Where the heavier nuclei go in HeH₅⁶⁺ as a piece of the triangular lattice

Sites 1–6 are fixed in the xy plane at (0,0), (1,1), (3,1), (4,0), (5,1) and (7,1), with x in units of 0.35 and y in units of 0.35√3. Arrangement I has He on 1; II has He on 2; III has He on 3; IV has He on 4; V has He on 5; VI has He on 6. The other sites hold protons. An electron in ℝ³ has H = −½Δ − Σ Zᵢ/rᵢ in atomic units, Zᵢ being the 6 charges and rᵢ its distances to them. How do I, II, III, IV, V and VI rank by the ground energy E, and by E + U with the nuclear repulsion U?

Bounds are rounded outwards (lower ones down, upper ones up). Differences and the percentage come from the printed bounds.

First, each one's point group, its repulsion, and the upper bound from an atomic orbital exp(−Zᵢrᵢ) on the best site:
I (Cs): U = 7/0.7 + 4/√1.47 + 4/1.4 + 2/√3.43 + 1/2.1 + 2/√6.37 is in [18.5048, 18.5049]. Site 1 feels the potential 1/0.7 + 1/1.21 + 1/1.4 + 1/1.85 + 1/2.52 ≈ 3.91, and gives E ≤ −5.66.
II (Cs): U = 8/0.7 + 4/√1.47 + 4/1.4 + 1/√3.43 + 2/2.1 + 1/√6.37 is in [19.4734, 19.4735]. Site 2 feels the potential 2/0.7 + 1/1.21 + 1/1.4 + 1/2.1 ≈ 4.87, and gives E ≤ −6.42.
III (Cs): U = 9/0.7 + 4/√1.47 + 4/1.4 + 1/√3.43 + 1/2.1 + 1/√6.37 is in [20.4257, 20.4258]. Site 3 feels the potential 3/0.7 + 1/1.21 + 1/1.4 ≈ 5.83, and gives E ≤ −7.16.
IV (Cs): U = 8/0.7 + 5/√1.47 + 4/1.4 + 1/√3.43 + 1/2.1 + 1/√6.37 is in [19.8219, 19.8220]. Site 4 feels the potential 2/0.7 + 2/1.21 + 1/1.4 ≈ 5.22, and gives E ≤ −6.74.
V (Cs): U = 9/0.7 + 3/√1.47 + 4/1.4 + 2/√3.43 + 1/2.1 + 1/√6.37 is in [20.1409, 20.1410]. Site 5 feels the potential 3/0.7 + 1/1.4 + 1/1.85 ≈ 5.54, and gives E ≤ −6.90.
VI (Cs): U = 7/0.7 + 4/√1.47 + 4/1.4 + 1/√3.43 + 2/2.1 + 2/√6.37 is in [18.4410, 18.4411]. Site 6 feels the potential 1/0.7 + 1/1.21 + 1/1.4 + 1/2.1 + 1/2.52 ≈ 3.84, and gives E ≤ −5.59.

By Lieb's monotonicity theorem, E can't fall if none of the 15 distances shrinks. No matching of equal nuclei does that for any two of I, II, III, IV, V and VI.

Write E = −k²/2. Relative to −½Δ + k²/2, each k/rᵢ has the eigenvalue 1/n on the nth shell of Sturmians (hydrogen orbitals with exponent k) about its site. Raising these to 1/(N+1) past shell N can only strengthen the attraction, and dropping them only weaken it, so finite matrices enclose E (Birman–Schwinger). The table has these enclosures, and how many of the 15 pairs they order.
N | I | II | III | IV | V | VI | by E | by E+U | time
2 | [−7.50, −5.02] | [−7.88, −5.42] | [−8.26, −5.89] | [−8.07, −5.71] | [−8.21, −5.75] | [−7.54, −5.02] | 0 | 0 | 90 ms
4 | [−6.72, −6.36] | [−7.18, −6.79] | [−7.69, −7.35] | [−7.47, −7.14] | [−7.54, −7.12] | [−6.76, −6.38] | 9 | 10 | 0.1 s
6 | [−6.645, −6.561] | [−7.103, −7.006] | [−7.629, −7.554] | [−7.409, −7.338] | [−7.465, −7.365] | [−6.684, −6.600] | 13 | 14 | 0.3 s
8 | [−6.630, −6.596] | [−7.086, −7.046] | [−7.617, −7.585] | [−7.397, −7.367] | [−7.448, −7.408] | [−6.670, −6.635] | 15 | 14 | 1.1 s
10 | [−6.625, −6.607] | [−7.080, −7.059] | [−7.612, −7.594] | [−7.393, −7.376] | [−7.442, −7.421] | [−6.665, −6.646] | 15 | 15 | 5.1 s

With the best bounds above, the differences in E are V − III in [0.152, 0.191], IV − V in [0.028, 0.066], II − IV in [0.296, 0.334], VI − II in [0.394, 0.434] and I − VI in [0.021, 0.058]. So III < V < IV < II < VI < I. The widest enclosure is 2.2% of the least difference between III and I, 0.969. Despite a smaller U, VI binds the electron better than I. The single orbitals wrongly put I below VI. The differences in E + U are I − VI in [0.084, 0.122], II − I in [0.495, 0.535], IV − II in [0.014, 0.053], V − IV in [0.252, 0.292] and III − V in [0.093, 0.133]. So VI < I < II < IV < V < III.